Certified bond orders and spin densities of a seven-site cluster with 10 bonds in the attractive Hubbard model

The seven sites have one orbital each, and the 10 bonds are 1–2–3–4, 5–6–7, 1–3, 1–4, 1–5, 1–6 and 2–4. The Hamiltonian is H = −t Σ hᵢⱼ + U Σ nᵢ↑nᵢ↓, where hᵢⱼ = Σσ (c†ᵢσ cⱼσ + h.c.) hops along a bond. Here t = −1 and U = −2, so energies are in units of |t|.

Consider the lowest state of this finite lattice model with five electrons and total spin S = Sᶻ = 1/2, or the equal mixture if there are several. We bound its expectation values of 12 local operators X, such as h₅₆, Sᶻ₆, n₅↑n₅↓ and S₁·S₆. A bond's order is ⟨hᵢⱼ⟩/2.

Bounds are rounded outwards (lower ones down, upper ones up, after a tiny safety margin that can shift even round values). Ratios and percentages come from the printed numbers.

The one-electron levels are −1.711, −1.326, −1 (twice), 0.169, 1.586 and 3.282, so five free electrons leave an open shell, with one in the two orbitals at −1. A Lanczos vector of spin 1/2 over 735 determinants shows that the lowest doublet has ⟨H⟩ ≤ −9.5324, against −9.2603 for the best determinant found, a correlation energy of 0.2721. So that doublet's ⟨X⟩ lies between the least and greatest values over all moments that obey its ceiling on ⟨H⟩, make ⟨A†B⟩ a positive semidefinite matrix, and have ⟨A†Z⟩ = 0 for Z = Σnᵢ − 5 and the total Sᶻ − 1/2 and S⁺. They are also invariant under the six permutations of the sites that preserve H. A and B run over 1, cᵢσ, nᵢ, nᵢ↑nᵢ↓, cᵢ↑cᵢ↓ and the spins Sᵢ and the families below, together with adjoints, spin-rotated images and i ↔ j.

level | added | moments | ⟨H⟩ ≥ | room under the ceiling | room/correlation energy | seconds for all X
1 | nᵢ↓cᵢ↑ on the 7 sites | 219 | −10.0169 | 0.4845 | 178% | 2.0
2 | c†ⱼ↓cᵢ↑cᵢ↓ on the 10 bonds; nᵢcⱼ↑ on the 10 bonds | 750 | −9.5996 | 0.0672 | 25% | 15
3 | c†ᵢσ cⱼσ′ and cᵢσ cⱼσ′ on the 10 bonds; c†ₖ↓cᵢ↑cᵢ↓ on the 8 pairs i, k two bonds apart; nᵢcₖ↑ on the 8 pairs i, k two bonds apart | 1474 | −9.5572 | 0.0248 | 9.1% | 92
4 | stationarity conditions, ⟨[H, A†B]⟩ = 0, true of any eigenstate, for A and B of the form cᵢ↑ or nᵢ↓cᵢ↑ | 1510 | −9.5562 | 0.0238 | 8.7% | 92

Each end of each interval on ⟨X⟩ has its own verified certificate.

X | level 1 | level 2 | level 3 | level 4 | symmetry-averaged trial state
h₁₂ | [−1.02, −0.18] | [−0.80, −0.48] | [−0.734, −0.542] | [−0.668, −0.599] | −0.637
h₁₅ | [−1.69, 0.25] | [−1.23, −0.39] | [−1.070, −0.517] | [−1.004, −0.627] | −0.714
h₁₆ | [−1.61, 0.19] | [−1.28, −0.59] | [−1.188, −0.754] | [−1.107, −0.816] | −1.072
h₂₃ | [−0.93, 0.00] | [−0.57, −0.18] | [−0.521, −0.265] | [−0.504, −0.279] | −0.484
h₅₆ | [−1.61, 0.35] | [−1.19, −0.23] | [−0.997, −0.350] | [−0.958, −0.424] | −0.465
h₅₆ − h₁₆ | [−1.35, 1.61] | [−0.43, 0.90] | [−0.155, 0.747] | [−0.104, 0.650] | 0.607
Sᶻ₂ | [−0.04, 0.20] | [−0.002, 0.134] | [0.003, 0.101] | [0.007, 0.098] | 0.009
Sᶻ₆ | [−0.14, 0.38] | [−0.02, 0.24] | [0.039, 0.208] | [0.055, 0.178] | 0.163
n₁↑n₁↓ | [0.00, 0.79] | [0.26, 0.58] | [0.327, 0.525] | [0.372, 0.476] | 0.433
n₅↑n₅↓ | [−0.01, 0.63] | [−0.01, 0.31] | [0.001, 0.215] | [0.006, 0.198] | 0.013
S₁·S₆ | [−0.41, 0.38] | [−0.29, 0.29] | [−0.111, −0.012] | [−0.094, −0.027] | −0.070
S₅·S₆ | [−0.37, 0.36] | [−0.26, 0.26] | [−0.086, 0.034] | [−0.077, 0.028] | 0.017

No level proves that ⟨h₅₆⟩ > ⟨h₁₆⟩, as in the trial state. Subtracting level 4's intervals of h₅₆ and h₁₆ would give [−0.142, 0.683], 1.09 times as wide as bounding the difference itself. Stationarity narrows the intervals by 7% for Sᶻ₂ up to 64% for h₁₂.

A worse trial state raises the ceiling. At level 3 the interval for h₁₆ then grows like this:

ceiling raised by | room | interval | width/√room
0 | 0.0248 | [−1.188, −0.754] | 2.8
0.02 | 0.0448 | [−1.244, −0.669] | 2.7
0.07 | 0.0948 | [−1.332, −0.511] | 2.7
0.4 | 0.4248 | [−1.607, 0.124] | 2.7

From the first row to the third, the width goes as the room to the power 0.48, near the ½ expected if the least energy at fixed ⟨X⟩ is quadratic in ⟨X⟩.